Closed-walk bounds for the Γ-matrix Kitaev model on the diamond lattice

Spins 3/2, each with five anticommuting Hermitian matrices Γ that square to 1, sit on the infinite diamond lattice. Its 3D cell has two sites (A1, A2), and A2(1,0,0) is A2 shifted by (1,0,0) cells. Each cell's four bonds are equivalent, with K = 1: A1–A2, A1–A2(1,0,0), A1–A2(0,1,0), A1–A2(0,0,−1).
A site uses a different Γ for each of its bonds in H = Σ K ΓᵢΓⱼ. Bound the ground-state energy per site, e, without assuming a flux sector.

Bounds are rounded outwards (lower ones down, upper ones up), and any percentage after “over” down. Gaps come from the printed bounds.

Kitaev's mapping turns H into free Majorana fermions with conserved bond signs uᵢⱼ = −uⱼᵢ = ±1. For the best signs, e = −⟨|ε|⟩/2, averaged over the eigenvalues ε of Mᵢⱼ = iKuᵢⱼ. Row sums show |ε| ≤ 4. The moments μₙ = ⟨εⁿ⟩ count closed walks, and odd loops cancel against their reverses. Let w₁, w₂, w₃, w₄, w₅ be the mean product of iu around these loops, from −1 (π flux) to 1:
w₁: A1–A2(1,0,0)–A1(1,0,0)–A2(1,1,0)–A1(0,1,0)–A2(0,1,0), four hexagons a cell
w₂: A1–A2–A1(0,0,1)–A2(0,1,1)–A1(0,1,1)–A2(1,1,1)–A1(1,0,1)–A2(1,0,0), six octagons a cell
w₃: A1–A2–A1(0,0,1)–A2(1,0,1)–A1(1,0,1)–A2(1,0,0)–A1(1,0,0)–A2(1,1,0)–A1(0,1,0)–A2(0,1,0), 24 decagons a cell
w₄: A1–A2(1,0,0)–A1(1,0,0)–A2(1,0,−1)–A1(1,0,−1)–A2(1,1,−1)–A1(0,1,−1)–A2(0,1,−1)–A1(0,1,0)–A2(0,1,0), twelve decagons a cell
w₅: A1–A2(1,0,0)–A1(1,0,0)–A2(1,1,0)–A1(1,1,0)–A2(1,2,0)–A1(0,2,0)–A2(0,2,0)–A1(0,1,0)–A2(0,1,0), twelve decagons a cell
With ΣK² = 4 at A1,
  μ₂ = 4
  μ₄ = 28
  μ₆ = 232 + 24w₁
  μ₈ = 2092 + 576w₁ + 48w₂
  μ₁₀ = 19864 + 9720w₁ + 1440w₂ + 240w₃ + 120w₄ + 120w₅

Cauchy–Schwarz gives e ≥ −√μ₂/2 ≥ −1.0000. An even polynomial that touches t = |ε| from above at 3/2 and 3 uses more:
  8019 + 6075t² − 432t⁴ + 16t⁶ − 13122t = (2t − 3)²(t − 3)²(99 + 36t + 4t²) ≥ 0.
Averaging gives 13122⟨|ε|⟩ ≤ 23935 + 384w₁, which is at most 24319, at w₁ = 1. So e ≥ −24319/26244 > −0.9267.

For a trial sector, take u = 1 along each bond as listed, but −1 on A1–A2 and A1–A2(0,1,0), repeated in every cell. Then w₁ = 1, w₂ = 1, w₃ = 1, w₄ = 1 and w₅ = 1, and this sector has μ₄ = 28 and μ₆ = 256. Hölder's inequality gives e ≤ −√(μ₂³/μ₄)/2 ≤ −0.7559, and polynomials under |ε| of degree 8, 12 and 32 give −0.8481, −0.8739 and −0.8962. An uncertified band sum is −0.8995.

Any even polynomial above |ε| on [0, 4] bounds e from below once every loop is given its worst flux. A linear program picks one of each degree, and Sturm's theorem checks it. An entry keeps the bound of an earlier polynomial, of the same or a lower degree, where that is higher. The last two columns describe the uncertified optimum, and like the gap they use the loop relations.
degree | loop types | e ≥ | with loop relations | relative gap to −0.8962 | touches at t | w₁, w₂, w₃, w₄
2 | 0 | −1.0000 | −1.0000 | 12% | 2.0 | –
4 | 0 | −0.9533 | −0.9533 | 6.4% | 1.7, 4.0 | –
6 | 1 | −0.9257 | −0.9257 | 3.3% | 1.4, 3.2 | 1
8 | 2 | −0.9219 | −0.9174 | 2.4% | 1.3, 2.8, 4.0 | 1, 1
10 | 5 | −0.9199 | −0.9108 | 1.6% | 1.1, 2.4, 3.6 | 1, 1, 1, 1
12 | 13 | −0.9199 | −0.9078 | 1.3% | 1.0, 2.2, 3.3, 4.0 | 1, 1, 1, 1
14 | 56 | −0.9199 | −0.9054 | 1.0% | 0.9, 2.0, 3.0, 3.7 | 1, 1, 1, 1
Two loops of type 1 merge into one of type 2, whose sign is their product. That relation requires 2w₁ − w₂ ≤ 1. Without the relations, the optimum at degree 8 has w₁ = 1 and w₂ = −1, which makes the left side 3.

The best lower bound is the table's entry for degree 14 with loop relations, from a separate polynomial that isn't printed. So −0.9054 ≤ e ≤ −0.8962. At degree 14 with the loop relations, w₁ ≤ 0.09 would force e ≥ −0.8960, so over 54% of those hexagons have zero flux. The 0.0092 between the bounds is too wide for this energy argument to fix the sign of w₂ or w₃. Only w₁, w₂ and w₃ were tested in this way.